Bending HeH₂³⁺

In shape I: Nuclei 1–3, of charges 2, 1, 1, are fixed in the xy plane with R₁₂ = 1.6, R₂₃ = 2.4 and an angle of 60° at 2, which the x axis bisects. The angle opens to 90° in II, 120° in III, 150° in IV and 170° in V. An electron in ℝ³ has H = −½Δ − Σ Zᵢ/rᵢ in atomic units, Zᵢ being the 3 charges and rᵢ its distances to them. How do I, II, III, IV and V rank by the ground energy E, and by E + U with the nuclear repulsion U?

Bounds are rounded outwards (lower ones down, upper ones up). Differences and the percentage come from the printed bounds.

First, each one's point group, its repulsion, and the upper bound from an atomic orbital exp(−Zᵢrᵢ) on the best site:
I (Cs): U = 2/1.6 + 2/√4.48 + 1/2.4 is in [2.611577, 2.611578]. Site 1 feels the potential 1/1.6 + 1/2.12 ≈ 1.10, and gives E ≤ −3.09.
II (Cs): U = 2/1.6 + 1/2.4 + 2/√8.32 is in [2.360041, 2.360042]. Site 1 feels the potential 1/1.6 + 1/2.88 ≈ 0.972, and gives E ≤ −2.96.
III (Cs): U = 2/1.6 + 1/2.4 + 2/√12.16 is in [2.240206, 2.240207]. Site 1 feels the potential 1/1.6 + 1/3.49 ≈ 0.912, and gives E ≤ −2.90.
IV (Cs): U = 2/1.6 + 1/2.4 + 2/3.869247 is in [2.183563, 2.183564]. Site 1 feels the potential 1/1.6 + 1/3.87 ≈ 0.883, and gives E ≤ −2.87.
V (Cs): U = 2/1.6 + 1/2.4 + 2/3.985389 is in [2.168499, 2.168500]. Site 1 feels the potential 1/1.6 + 1/3.99 ≈ 0.876, and gives E ≤ −2.87.

By Lieb's monotonicity theorem, E can't fall if none of the 3 distances shrinks.
E(I) ≤ E(II): going from one to the other stretches R₁₃ from 2.12 to 2.88.
E(II) ≤ E(III): going from one to the other stretches R₁₃ from 2.88 to 3.49.
E(III) ≤ E(IV): going from one to the other stretches R₁₃ from 3.49 to 3.87.
E(IV) ≤ E(V): going from one to the other stretches R₁₃ from 3.87 to 3.99.

Write E = −k²/2. Relative to −½Δ + k²/2, each k/rᵢ has the eigenvalue 1/n on the nth shell of Sturmians (hydrogen orbitals with exponent k) about its site. Raising these to 1/(N+1) past shell N can only strengthen the attraction, and dropping them only weaken it, so finite matrices enclose E (Birman–Schwinger). The table has these enclosures, and how many of the 10 pairs they order.
N | I | II | III | IV | V | by E | by E+U | time
2 | [−3.63, −2.45] | [−3.62, −2.36] | [−3.62, −2.34] | [−3.62, −2.34] | [−3.62, −2.34] | 0 | 0 | 50 ms
4 | [−3.24, −2.97] | [−3.16, −2.77] | [−3.14, −2.67] | [−3.13, −2.63] | [−3.13, −2.62] | 0 | 0 | 80 ms
6 | [−3.170, −3.073] | [−3.07, −2.92] | [−3.02, −2.83] | [−3.00, −2.79] | [−3.00, −2.77] | 4 | 4 | 0.1 s
8 | [−3.151, −3.102] | [−3.035, −2.964] | [−2.983, −2.893] | [−2.96, −2.85] | [−2.96, −2.84] | 6 | 4 | 0.3 s
12 | [−3.140, −3.120] | [−3.018, −2.991] | [−2.961, −2.927] | [−2.935, −2.895] | [−2.928, −2.887] | 7 | 7 | 3.3 s

N = 12 leaves open III/IV, III/V, IV/V in E + U. The ground state is invariant under its point group, and the same shells give a floor ρ under the second invariant level. So an invariant Gaussian trial function with variance σ² has Temple's E ≥ ⟨H⟩ − σ²/(ρ − ⟨H⟩).
III: 246 functions (2.3 s) give E ≤ ⟨H⟩ ≤ −2.9478033 and σ² ≤ 0.000110; with ρ = −1.83, E(III) ≥ −2.9478033 − 0.000110/1.1178033 ≥ −2.947902.
IV: 246 functions (2.3 s) give E ≤ ⟨H⟩ ≤ −2.919498 and σ² ≤ 0.000112; with ρ = −1.82, E(IV) ≥ −2.919498 − 0.000112/1.099498 ≥ −2.91960.
V: 246 functions (2.6 s) give E ≤ ⟨H⟩ ≤ −2.911944 and σ² ≤ 0.000115; with ρ = −1.82, E(V) ≥ −2.911944 − 0.000115/1.091944 ≥ −2.91205.

With the best bounds above, the differences in E are II − I in [0.102, 0.149], III − II in [0.043, 0.071], IV − III in [0.02820, 0.02841] and V − IV in [0.00744, 0.00766]. So I < II < III < IV < V. The widest enclosure is 13% of the least difference between I and V, 0.20795. The differences in E + U are IV − V in [0.00740, 0.00762], III − IV in [0.02823, 0.02845], II − III in [0.049, 0.077] and I − II in [0.102, 0.150]. So V < IV < III < II < I.